Delsarte–Yudin and Cohn–Woo three-point bounds for 48 particles on the sphere S⁹ with the Yukawa repulsion exp(−3r)/r

N = 48 classical particles lie on the unit sphere in ℝ¹⁰, and r is the chord between two. The energy E sums exp(−3r)/r over all 1128 pairs, and E₀ is its minimum.

Bounds are rounded outwards (lower ones down, upper ones up). The percentages that pairs and triples leave or close come from the printed bounds.

Write exp(−3r)/r as f(t), with t = x·y = 1 − r²/2. The zonal polynomials of S⁹ are P₁ = t, P₂ = (10t² − 1)/9, P₃ = (4t³ − t)/3, P₄ = (56t⁴ − 24t² + 1)/33, … By the addition theorem, each structure factor S_k = 1 + (1/24) Σ_pairs P_k(t) is a sum of squares. For h = Σ c_k P_k,
E = 1152 c₀ − 24 h(1) + Σ_pairs (f − h) + 24 Σ_(k≥1) c_k S_k,
so E₀ ≥ 1152 c₀ − 24 h(1) if h ≤ f and c₁, c₂, … ≥ 0.

Where should h touch f? The uniform moments are ⟨t^j⟩ = 0, 1/10, 0, 1/40, … If S₁ to S_m vanished, a particle's 47 partners would have Σ t^j = 48⟨t^j⟩ − 1 = −1, 19/5, −1, 1/5, … up to j = m. Rule m, the Gauss or Radau quadrature for these sums, puts w partners at each root t of a polynomial. As f's derivatives are nonnegative, its Hermite interpolant there is an h ≤ f. Each has c_k ≥ 0, and proves E₀ ≥ 24 Σ w f. The last column is the rule's own 1 + Σ w P_(m+1)(t), which no real configuration can make negative. All entries are calculated from the unrounded t and w.
m | polynomial | t (w) | f(t) | lower bound | S_(m+1)
1 | 47t + 1 | −0.021 (47) | 0.009613 | 10.84 | −4.2
2 | (t + 1)(115t − 7) | −1 (3.64), 0.061 (43.36) | 0.001239, 0.01195 | 12.54 | −3.5
3 | 185t² + 45t − 14 | −0.422 (15.66), 0.179 (31.34) | 0.003762, 0.01671 | 13.983 | 0.56
At m = 4 the rule needs w = −0.89 at t = −1. Rule 3 has S₅ = 1.8, S₆ = 1.2, S₇ = 0.57, S₈ = 0.95, S₉ = 1.2, and nothing negative up to k = 16, so by duality those degrees add nothing.

For an explicit h of degree 3, round the nodes to −0.4, −0.4, 0.2, 0.2 (doubled where h is tangent). Calculated unrounded and shown to 6 decimals, f's divided differences are
order 0: 0.003947, 0.003947, 0.017779, 0.017779
order 1: 0.008486, 0.023053, 0.053279
order 2: 0.024278, 0.050376
order 3: 0.043496
h = 0.003947 + 0.008486(t + 0.4) + 0.024278(t + 0.4)² + 0.043496(t + 0.4)²(t − 0.2)
= 0.009834 + 0.027909t + 0.050376t² + 0.043496t³
= 0.014872 + 0.038783 P₁ + 0.045338 P₂ + 0.032622 P₃.
Here f − h = (t + 0.4)²(t − 0.2)² f⁽⁴⁾(ξ)/24 ≥ 0, h(1) = 0.1316 and E₀ ≥ 13.97.

Could real particles follow rule 3? Call its shells A, B. The polynomials ℓ_a = Σ ℓ_ak P_k that are 1 on shell a and 0 on the others are 0.2978 − 1.6624 P₁, 0.7022 + 1.6624 P₁. Sums of their products would be uniform averages, so a pair in shell c, at t, would carry 48 Σ ℓ_ak ℓ_bk P_k(t)/n_k − ℓ_a(1)δ_bc − ℓ_b(1)δ_ac triangles with the other sides a and b, where n_k = 1, 10 counts harmonics. The table uses the unrounded t and ℓ.
ab on c | Gram determinant | count
AA on A | 0.314 | 1.384
AB on A | 0.675 | 13.276
BB on A | 0.73 | 18.064
AA on B | 0.675 | 6.634
AB on B | 0.73 | 9.026
BB on B | 0.915 | 21.314
The counts aren't all integers. About one particle, each of its B partners would see others at azimuthal cosines −0.47 (×9.026), 0.152 (×21.314), so (from the unrounded values) their structure factors on S⁸ would start 0, 0, 0.19, 0.89, 1.71, 1.

For three distinct particles x, y, z let u = x·y, v = x·z, p = y·z − uv and q = (1 − u²)(1 − v²). The zonal polynomials of the azimuths about x become Q₀ = 1, Q₁ = p, Q₂ = (9p² − q)/8, Q₃ = (11p³ − 3pq)/8, Q₄ = (143p⁴ − 66p²q + 3q²)/80, Q₅ = (39p⁵ − 26p³q + 3pq²)/16, … Averaged over triples, M_k[i, j] = 46⟨u^i v^j Q_k⟩ + ⟨u^(i+j) (1 − u²)^k⟩ is positive semidefinite, by the same addition theorem, and the Gram determinant requires q ≥ p². A semidefinite program adds this up to total degree D, and interval arithmetic verifies its bound.
D | moments | nearest shells t (w) with w > 0.06, uncertified | lower bound | seconds
6 | 22 | −0.42 (15.7), 0.18 (31.3) | no gain | 0.3
8 | 40 | −0.42 (15.7), 0.18 (31.3) | no gain | 0.5
10 | 66 | −0.42 (15.7), 0.18 (31.3) | no gain | 0.8
12 | 101 | −0.42 (15.7), 0.18 (31.3) | no gain | 1.8

The best of 1000 numerical descents has, numerically, 11 kinds of site, with t from −0.653 to 0.317. Its verified energy gives 13.983 ≤ E₀ ≤ 14.112. Random positions average 19.643, so the correlation energy (the amount that the upper bound saves) is 5.531. Pairs alone leave 2.3% of the correlation energy. Triples close 0% of that at D = 6, 0% at D = 8, 0% at D = 10 and 0% at D = 12, leaving 2.3%.